7 + 2 unequal charges on the sphere S² with the Riesz repulsion 1/r²

9 classical particles lie on the unit sphere in ℝ³: 7 of kind A with charge q = 1 and 2 of kind B with charge q = 4. A pair at chord distance r has the energy qq′ times 1/r². Enclose the lowest total energy E₀.

Bounds are rounded outwards (lower ones down, upper ones up) after allowing for numerical error, which can move even a round value. Unless stated otherwise, gaps come from the printed bounds.

With t = x·y = 1 − r²/2, two unit charges have f(t) = 1/(2 − 2t). The zonal polynomials of S² are P₁ = t, P₂ = (3t² − 1)/2, P₃ = (5t³ − 3t)/2, P₄ = (35t⁴ − 30t² + 3)/8, … By the addition theorem, Σ_ij z_i z_j P_k(t_ij) ≥ 0 for any weights z.

First take z = q. Then any h = Σ c_k P_k ≤ f with c₁, c₂, … ≥ 0 gives E₀ ≥ [225c₀ − 39h(1)]/2, as Σq = 15 and Σq² = 39. That is the Delsarte–Yudin problem for M = 75/13 ≈ 5.769 equal particles. If their low multipoles vanished, a particle's partners would have Σ t^j = M⟨t^j⟩ − 1, with the uniform average ⟨t^j⟩, that is −1, 0.9231, −1, … The best h of degree m touches f at the nodes t of their Gauss or Radau rule, with weights w, and proves 19.5 Σ w f. The table uses the unrounded t and w.
m | t (w) | f(t) | lower bound
1 | −0.210 (4.77) | 0.4133 | 38.43
2 | −1 (0.92), −0.020 (3.85) | 0.2500, 0.4900 | 41.25

A single h touches f at the same t for all pairs, whatever their charges. Instead give pairs of the kinds a and b their own h_ab = c_ab + Σ G_k[a, b] P_k ≤ f. If the matrices G_k are positive semidefinite, each multipole term T_k = ½ Σ_ij q_i q_j G_k[a_i, a_j] P_k(t_ij) is nonnegative, and E is a constant plus Σ_pairs qq′(f − h_ab) + Σ T_k. A certificate of degree 3, checked in interval arithmetic, is
h_AA = 0.73422 + 0.9056 P₁ + 0.6169 P₂ + 0.2528 P₃
h_AB = 0.6317 + 0.5892 P₁ + 0.2635 P₂ + 0.0566 P₃
h_BB = 0.53345 + 0.3834 P₁ + 0.1126 P₂ + 0.0127 P₃
The G_k pass an exact positivity test, with determinants 5.0×10⁻⁵, 3.1×10⁻⁵, 7.0×10⁻⁶. The constant is qq′c_ab for each pair, less ½q² Σ_k G_k[a, a] for each particle:
E₀ ≥ 21 × 0.73422 + 56 × 0.6317 + 16 × 0.53345 − 3.5 × 1.7753 − 16 × 0.5087 = 44.97627.

Semidefinite programs give the best certificates. The middle columns are the dual optimum's nearest shell with at least 0.05 partners, as t (partners), and are uncertified.
degree | A around A | A around B | B around B | lower bound | seconds
1 | 0.015 (6) | −0.203 (7) | −0.469 (1) | 39.37 | 0.09
2 | 0.318 (4.58) | −0.012 (5.73) | −0.503 (1) | 43.49 | 0.1
3 | 0.481 (3.04) | 0.019 (6.35) | −0.575 (0.43) | 44.980 | 0.2
4 | 0.483 (2.84) | 0.093 (5.41) | −0.379 (0.36) | 45.380 | 0.2
7 | 0.474 (2.81) | 0.113 (5.32) | −0.353 (0.2) | 45.420 | 0.3
14 | 0.475 (2.79) | 0.112 (5.33) | −0.346 (0.19) | 45.420 | 0.7

The best of 800 numerical descents (point group C2v) has its nearest pairs in these ranges (up to four in a row).
pairs | t (partners) | energy of all such pairs
A around A | 0.55 (1.14), 0.48 (1.14), 0.32 to 0.29 (1.14), −0.19 (0.57) | 14.235
A around B | 0.15 to 0.11 (4), −0.58 (1), −0.8 (2) | 25.356
B around B | −0.32 (1) | 6.074
So 45.420 ≤ E₀ ≤ 45.665. Relative to the upper bound, the gap is 9.7% with a single h of degree 2, and with matrices 14% at degree 1, 4.8% at 2, 1.5% at 3, 0.62% at 4, 0.54% at 7 and 0.54% at 14.

From unrounded values, the last gap comes from f − h on AA pairs (38%), f − h on AB pairs (18%), T₄ (18%), T₃ (11%) and other terms, each no larger (15% in all). In the degree-14 certificate, the top eigenvectors of G₁, G₂, …, times the charges, weight a B 2.49, 1.53, 0.56, −0.77, −1.89 times as much as an A, against the charge ratio 4.